Borromean windows of AABC and its parts, in Gaussian wells

Particles move in the three-dimensional continuum at zero total momentum, with H = Σkᵢpᵢ² + gΣxᵢⱼ v(rᵢⱼ), p = −i∇ and v(r) = −exp(−r²). Here k = ħ²/2m is 1/10 for A, 1 for B and 1/10 for C, and x is 0.091 for AA, 1 for AB, 0.18 for AC and 1 for BC. Like particles are bosons. For AAB, AAC, ABC and AABC, numbered as written, bound the critical g above which H has negative spectrum. Which can be bound while none of their parts is?

Bounds are rounded outwards (lower ones down, upper ones up), which can only narrow a proved window. The table's ratios come from the printed bounds, and are also rounded outwards.

Counting nodes at zero energy shows that p² + gv first binds at g₀ ∈ [2.684, 2.6841]. So a pair binds at g₀(kᵢ + kⱼ)/x, which is in [5.898, 5.900] for AA, [2.952, 2.953] for AB, [2.982, 2.983] for AC and [2.952, 2.953] for BC.
If the kinetic energy T is at least Σaᵢⱼpᵢⱼ², with each pᵢⱼ conjugate to rᵢⱼ, then H ≥ 0 for g ≤ g₀ min(a/x). The naive shares (kᵢ + kⱼ)/(number of bodies − 1) drop each pair's overall motion, and Hall and Post's (kᵢ + kⱼ)(mᵢ + mⱼ)/Σm do not. Better still, take a simplex with squared edges Dᵢⱼ, put (Dⱼₗ − Dᵢₗ)/2Dᵢⱼ of each spectator's pₗ into pᵢⱼ, match T whenever pᵢ = −pⱼ and the rest vanish, and tune D until a is nearly proportional to x. Shares and their equations are exact rationals, used unrounded, and decimals of a/x are rounded down. In the other direction, a trial state has negative energy above g = ⟨T⟩/⟨−Σxv⟩.

AAB. For AA and AB, the naive a/x = (1.098, 11/20) gives 1.476, and Hall and Post's (2.093, 0.5761) gives 1.546. Edges D₁₂ = 23 and D₁₃ = 38 give p₁₂ = (p₁ − p₂)/2 and p₁₃ = (p₁ − p₃)/2 + (15/76)p₂. Matching needs
a₁₂ + 0.1832 a₁₃ ≈ 0.2
(1/4) a₁₂ + 1.4863 a₁₃ ≈ 1.1
so T ≈ 0.06649 p₁₂² + 0.7289 (p₁₃² + p₂₃²). Now a/x ≥ (0.7306, 0.7288), and nothing binds up to 1.956. A Gaussian with ⟨r²⟩ ≈ (1.94, 3.10) has ⟨T⟩ ≤ 1.136 and ⟨Σxv⟩ ≤ −0.3987, so its energy is negative from g = 2.850.

AAC. For AA and AC, the naive a/x = (1.098, 5/9) gives 1.491, and Hall and Post's (1.465, 20/27) gives 1.988. Edges D₁₂ = 21 and D₁₃ = 17 give p₁₂ = (p₁ − p₂)/2 and p₁₃ = (p₁ − p₃)/2 − (2/17)p₂. Matching needs
a₁₂ + 0.7630 a₁₃ ≈ 0.2
(1/4) a₁₂ + 1.1462 a₁₃ ≈ 0.2
so T ≈ 0.08022 p₁₂² + 0.1570 (p₁₃² + p₂₃²). Now a/x ≥ (0.8815, 0.8721), and nothing binds up to 2.340. A Gaussian with ⟨r²⟩ ≈ (3.55, 2.90) has ⟨T⟩ ≤ 0.2944 and ⟨Σxv⟩ ≤ −0.08635, so its energy is negative from g = 3.410.

ABC. For AB, AC and BC, the naive a/x = (11/20, 5/9, 11/20) gives 1.476, and Hall and Post's (0.5761, 1.058, 0.5761) gives 1.546. Edges D₁₂ = 23, D₁₃ = 11 and D₂₃ = 23 give p₁₂ = (p₁ − p₂)/2 + (6/23)p₃, p₁₃ = (p₁ − p₃)/2 and p₂₃ = (p₂ − p₃)/2 − (6/23)p₁. Matching needs
a₁₂ + (1/4) a₁₃ + 0.5789 a₂₃ ≈ 1.1
0.0572 a₁₂ + a₁₃ + 0.0572 a₂₃ ≈ 0.2
0.5789 a₁₂ + (1/4) a₁₃ + a₂₃ ≈ 1.1
so T ≈ 0.6773 p₁₂² + 0.1225 p₁₃² + 0.6773 p₂₃². Now a/x ≥ (0.6772, 0.6807, 0.6772), and nothing binds up to 1.817. A Gaussian with ⟨r²⟩ ≈ (3.28, 1.79, 3.28) has ⟨T⟩ ≤ 1.087 and ⟨Σxv⟩ ≤ −0.4072, so its energy is negative from g = 2.670.

AABC. For AA, AB, AC and BC, the naive a/x = (0.7326, 11/30, 10/27, 11/30) gives 0.984, and Hall and Post's (1.417, 0.3903, 0.7168, 0.3903) gives 1.047. Edges D₁₂ = 72, D₁₃ = 120, D₁₄ = 64 and D₃₄ = 116 give p₁₂ = (p₁ − p₂)/2, p₁₃ = (p₁ − p₃)/2 + (1/5)p₂ + (13/60)p₄, p₁₄ = (p₁ − p₄)/2 − (1/16)p₂ − (1/32)p₃ and p₃₄ = (p₃ − p₄)/2 − (7/29)(p₁ + p₂). Matching needs
a₁₂ + (9/50) a₁₃ + 0.6328 a₁₄ ≈ 0.2
(1/4) a₁₂ + 1.49 a₁₃ + 0.2832 a₁₄ + 0.5496 a₃₄ ≈ 1.1
(1/4) a₁₂ + 0.0806 a₁₃ + 1.1914 a₁₄ + 0.0669 a₃₄ ≈ 0.2
1.0272 a₁₃ + 0.4395 a₁₄ + a₃₄ ≈ 1.1
so T ≈ 0.04771 p₁₂² + 0.5182 (p₁₃² + p₂₃²) + 0.09325 (p₁₄² + p₂₄²) + 0.5267 p₃₄². Now a/x ≥ (0.5242, 0.5182, 0.5180, 0.5266), and nothing binds up to 1.390. A Gaussian with ⟨r²⟩ ≈ (2.16, 3.36, 1.97, 3.28) has ⟨T⟩ ≤ 1.320 and ⟨Σxv⟩ ≤ −0.6446, so its energy is negative from g = 2.048.

Sums of correlated Gaussians (their number and time in brackets) give upper bounds. The last column is the critical g relative to the g at which one of the cluster's pairs first binds, so it is at most 1.
cluster | critical g ≥ | ≤, small basis | ≤, large basis | ratio
AAB | 1.956 | 2.334 (8, 0.1 s) | 2.329 (32, 1.1 s) | [0.662, 0.789]
AAC | 2.340 | 2.754 (8, 0.1 s) | 2.739 (32, 1 s) | [0.784, 0.919]
ABC | 1.817 | 2.183 (8, 0.1 s) | 2.168 (32, 0.6 s) | [0.615, 0.735]
AABC | 1.390 | 1.765 (10, 0.3 s) | 1.758 (48, 3.8 s) | [0.470, 0.596]
AAB is bound with no bound part for 2.329 < g ≤ 2.952. AAC is bound with no bound part for 2.739 < g ≤ 2.982. ABC is bound with no bound part for 2.168 < g ≤ 2.952. AABC is bound with no bound part for 1.758 < g ≤ 1.817.